¹²B in the p3/2–p1/2 shell model with a contact force, spin 0

¹²B is modelled as three protons and five neutrons outside an inert ⁴He core, in the finite basis of the orbits 0p3/2 and 0p1/2 at ε = 0 and 3 MeV. They interact only through the contact force −C b³ δ(r₁ − r₂), for oscillator orbitals of length b, with C = 50 MeV. Bound E, the lowest of the 4 levels with spin I = 0.

Bounds are rounded outwards (lower ones down, upper ones up). Gaps come from the printed numbers.

Diagonal elements of the interaction V, in MeV:
p3/2–p3/2, J = 0…3: −2.65, −1.59, −0.53, −1.59
p3/2–p1/2, J = 1, 2: −2.65, −1.59 (T = 0) and 0, −1.06 (T = 1)
p1/2–p1/2, J = 0, 1: −1.32, −1.32
Between J = 0 pairs in p3/2, p1/2, V ≈ [−2.65, −1.87; −1.87, −1.32].

Average over all determinants of protons (p3/2)³, neutrons (p3/2)⁴ (p1/2)¹. Pair counts times means of the unrounded V, isospin 0 then 1, are 7.5·(−1.587) + 13.5·(−0.882) for p3/2–p3/2 and 1.5·(−1.984) + 5.5·(−0.661) for p3/2–p1/2. With Σε = 3, this centroid, taken without regard to spin, is −27.42.

H is the sum over 28 pairs of V + (ε₁ + ε₂)/7, whose lowest eigenvalues, with their (J, T), are at least −3.721 (0, 1), −3.697 (1, 0), −1.588 (3, 0) and −1.330 (2, 1). So E ≥ 28·(−3.721) ≥ −104.19. By Yang's bound one pair state holds at most 8·6/(2·12) = 2 pairs, so filling the multiplets gives E ≥ 6·(−3.721) + 6·(−3.697) + 14·(−1.588) + 2·(−1.330) ≥ −69.40.

Minimizing ⟨H⟩ over two-body density matrices that obey necessary conditions gives a lower bound. Coupled to good angular momentum, the matrix has 15 entries, with ⟨I²⟩ = 0 and ⟨T²⟩ ≥ 2. D, Q and G require ⟨O†O⟩ ≥ 0 for O = aa, a†a† and a†a, and T1 and T2 require ⟨O†O + OO†⟩ ≥ 0 for a†a†a† and a†a†a, in blocks labelled by the rank and isospin of O. Where a row's optimum clearly violates a block not yet imposed, one is named. The last row gives up isospin averaging, to fix exactly Z = 3 valence protons.
conditions | blocks, largest size | E ≥ | gap | violated eigenvalue | time
D | 6, 3 | −70.04 | 1065% | G(1, 0): −2.9 | 20 ms
DQ | 12, 3 | −36.32 | 215% | G(1, 0): −0.83 | 20 ms
DG | 14, 4 | −33.65 | 148% | Q(1, 0): −0.12 | 50 ms
DQG | 20, 4 | −32.30 | 114% | T2(1/2, 1/2): −0.065 | 30 ms
+T1 | 27, 5 | −32.09 | 109% | T2(3/2, 1/2): −0.034 | 70 ms
+T2 | 36, 17 | −31.99 | 106% | – | 0.1 s
+sharp Z | 40, 33 | −28.04 | 6.8% | – | 0.2 s
From above, diagonalization (28 states, 40 ms) gives −27.77. So −28.04 ≤ E ≤ −27.77 MeV, with the lower bound from the +sharp Z row, whose own certificate isn't printed. Gaps to that upper bound are shares of 3.97 MeV, the depth of V's lowest eigenvalue.

In the trial state, the DQG certificate's squares make up its gap of 4.53 MeV (G 99%, Q 1%). Of its 8 G blocks, these matter most. Listed, from unrounded values, are the lowest eigenvalue at the DQ optimum, the MeV lost if the block is dropped, its squares' value in the trial state, and the main transitions in its leading square (where that is well determined).
block | eigenvalue | loss | value | transitions
(1, 0) | −0.83 | 3.1 | 3.50 | –
(2, 0) | −0.28 | 0.43 | 0.97 | 78% p1/2→p3/2, 21% p3/2→p1/2

The orbits' occupations (uncertified), and the number of pairs in the fullest J = 0 isotriplet:
optimum | p3/2 | p1/2 | pairs
DQ | 6.12 | 1.88 | 4.55
DQG | 6.46 | 1.54 | 2.70
+T1 | 6.46 | 1.54 | 2.70
+T2 | 6.56 | 1.44 | 2.72
diagonalization | 5.92 | 2.08 | 2.36

With ⟨H⟩ ≤ −27.77 added, the last rung proves that the lowest state has, on average, 5.78 to 5.98 nucleons in p3/2 and 2.02 to 2.22 in p1/2. So p3/2 holds at least 1.02 fewer than the 7 of simple filling.